Building the Kantorovich potential of three electrons on 12 sites of a triangular lattice

A finite lattice model has three electrons, at most one per site. Along two unit vectors at 60°, the sites are A (1,0), B (2,0), C (3,0), D (0,1), E (1,1), F (2,1), G (3,1), H (0,2), J (1,2), K (2,2), L (3,2), M (0,3):

   A B C
  D E F G
   H J K L
    M

The softened Coulomb pair energy 120/(r + 1) is rounded to w = 60, 44, 40, 33, 30, 27, 26 at squared distances r² = 1, 3, 4, 7, 9, 12, 13. The mean occupations are ρ = A 0.25, B 0.3, C 0.15, D 0.25, E 0.2, F 0.3, G 0.25, H 0.3, J 0.25, K 0.2, L 0.25, M 0.3. A plan is a mixture of configurations (lists of occupied sites) with these means, and V is the least mean repulsion of any plan. No quantum state with these occupations has less.

The pair energies are
   B  C  D  E  F  G  H  J  K  L  M
A 60 40 60 60 44 33 44 40 33 27 33
B    60 44 60 60 44 40 44 40 33 33
C       33 44 60 60 33 40 44 40 30
D          60 40 30 60 44 33 26 40
E             60 40 60 60 44 33 44
F                60 44 60 60 44 40
G                   33 44 60 60 33
H                      60 40 30 60
J                         60 40 60
K                            60 44
L                               33

Given any potential u on the sites, call a configuration's repulsion minus its sum of u its net energy. If c is the lowest of the 220 net energies, averaging gives V ≥ c + Σ u_i ρ_i. Start from the potential of ρ less the one unit of charge nearest the site (its own first), rounded: u = A 74, B 83, C 75, D 74, E 98, F 96, G 77, H 83, J 94, K 84, L 65, M 72. The lowest are BHK, EGM, with c = 120 − 83 − 83 − 84 = −130, so V ≥ −130 + 243.85 = 113.85.

If every lowest configuration has at most k electrons in a set S, but ρ(S) > k, raising u on S by δ gains δ(ρ(S) − k), until a fuller configuration ties. Each step scans many sets for an S with a large gain. It lists the configurations that are lowest, then one that ties with them soonest and its present net energy.
1. S = ABCDFJLM has ρ = 2.05 but gets 1 from BHK, EGM. AGJ has 2 there, at 117 − 74 − 77 − 94 = −128, so δ = 2. Now u = (76, 85, 77, 76, 98, 98, 77, 83, 96, 84, 67, 74), c = −132, V ≥ 115.95.
2. S = F has ρ = 0.3 but gets none from AGJ, AJL, BHK, BHL, CDJ, EGM. AFM has 1 there, at 117 − 76 − 98 − 74 = −131, so δ = 1. Now u = (76, 85, 77, 76, 98, 99, 77, 83, 96, 84, 67, 74), c = −132, V ≥ 116.25.
3. S = BEFJ has ρ = 1.05 but gets 1 from AFM, AGJ, AJL, BHK, BHL, CDJ, DFL, EGM. BJL has 2 there, at 117 − 85 − 96 − 67 = −131, so δ = 1. Now u = (76, 86, 77, 76, 99, 100, 77, 83, 97, 84, 67, 74), c = −133, V ≥ 116.3.
4. S = EFHJ has ρ = 1.05 but gets 1 from AFM, AGJ, AJL, BHK, BHL, BJL, CDJ, DFL, EGM. FHL has 2 there, at 118 − 100 − 83 − 67 = −132, so δ = 1. Now u = (76, 86, 77, 76, 100, 101, 77, 84, 98, 84, 67, 74), c = −134, V ≥ 116.35.

No set is short now, yet the lowest configurations still can't be mixed into ρ. Maximizing over all potentials at once, a linear program, gives u = (76, 90, 78, 76, 103, 105, 78, 84, 98, 81, 64, 71), c = −135 and V ≥ 116.5. Its lowest configurations do yield a plan, which attains that bound:
probability | configuration | repulsion | sum of u
0.2 | BHK | 40 + 40 + 40 = 120 | 255
0.15 | AFM | 44 + 33 + 40 = 117 | 252
0.15 | CDJ | 33 + 40 + 44 = 117 | 252
0.15 | EGM | 40 + 44 + 33 = 117 | 252
0.1 | AGJ | 33 + 40 + 44 = 117 | 252
0.1 | BHL | 40 + 33 + 30 = 103 | 238
0.1 | DFL | 40 + 26 + 44 = 110 | 245
0.05 | EFL | 60 + 33 + 44 = 137 | 272
Hence V = 0.2·120 + 0.15·117 + 0.15·117 + 0.15·117 + 0.1·117 + 0.1·103 + 0.1·110 + 0.05·137 = 116.5, which is 71.16 below the mean field, Σ_{i<j} w_ij ρ_i ρ_j ≈ 187.66. Relative to that 71.16, the gap was 3.7% initially, 0.77% after step 1, 0.35% after step 2, 0.28% after step 3 and 0.21% after step 4.

Other starting points would have given:
trial potential | u, rounded | lowest | V ≥ | gap
zero | 0, 0, 0, 0, 0, 0, 0, 0, 0, 0, 0, 0 | ALM | 93 | 33%
the Hartree potential Σ_{j≠i} w_ij ρ_j | 119, 125, 126, 119, 146, 138, 122, 125, 139, 132, 105, 112 | CEK | 103.5 | 18%
the Fermi–Amaldi potential, 2/3 of Σ_{j≠i} w_ij ρ_j | 79, 83, 84, 79, 97, 92, 81, 83, 93, 88, 70, 75 | CDK | 109 | 11%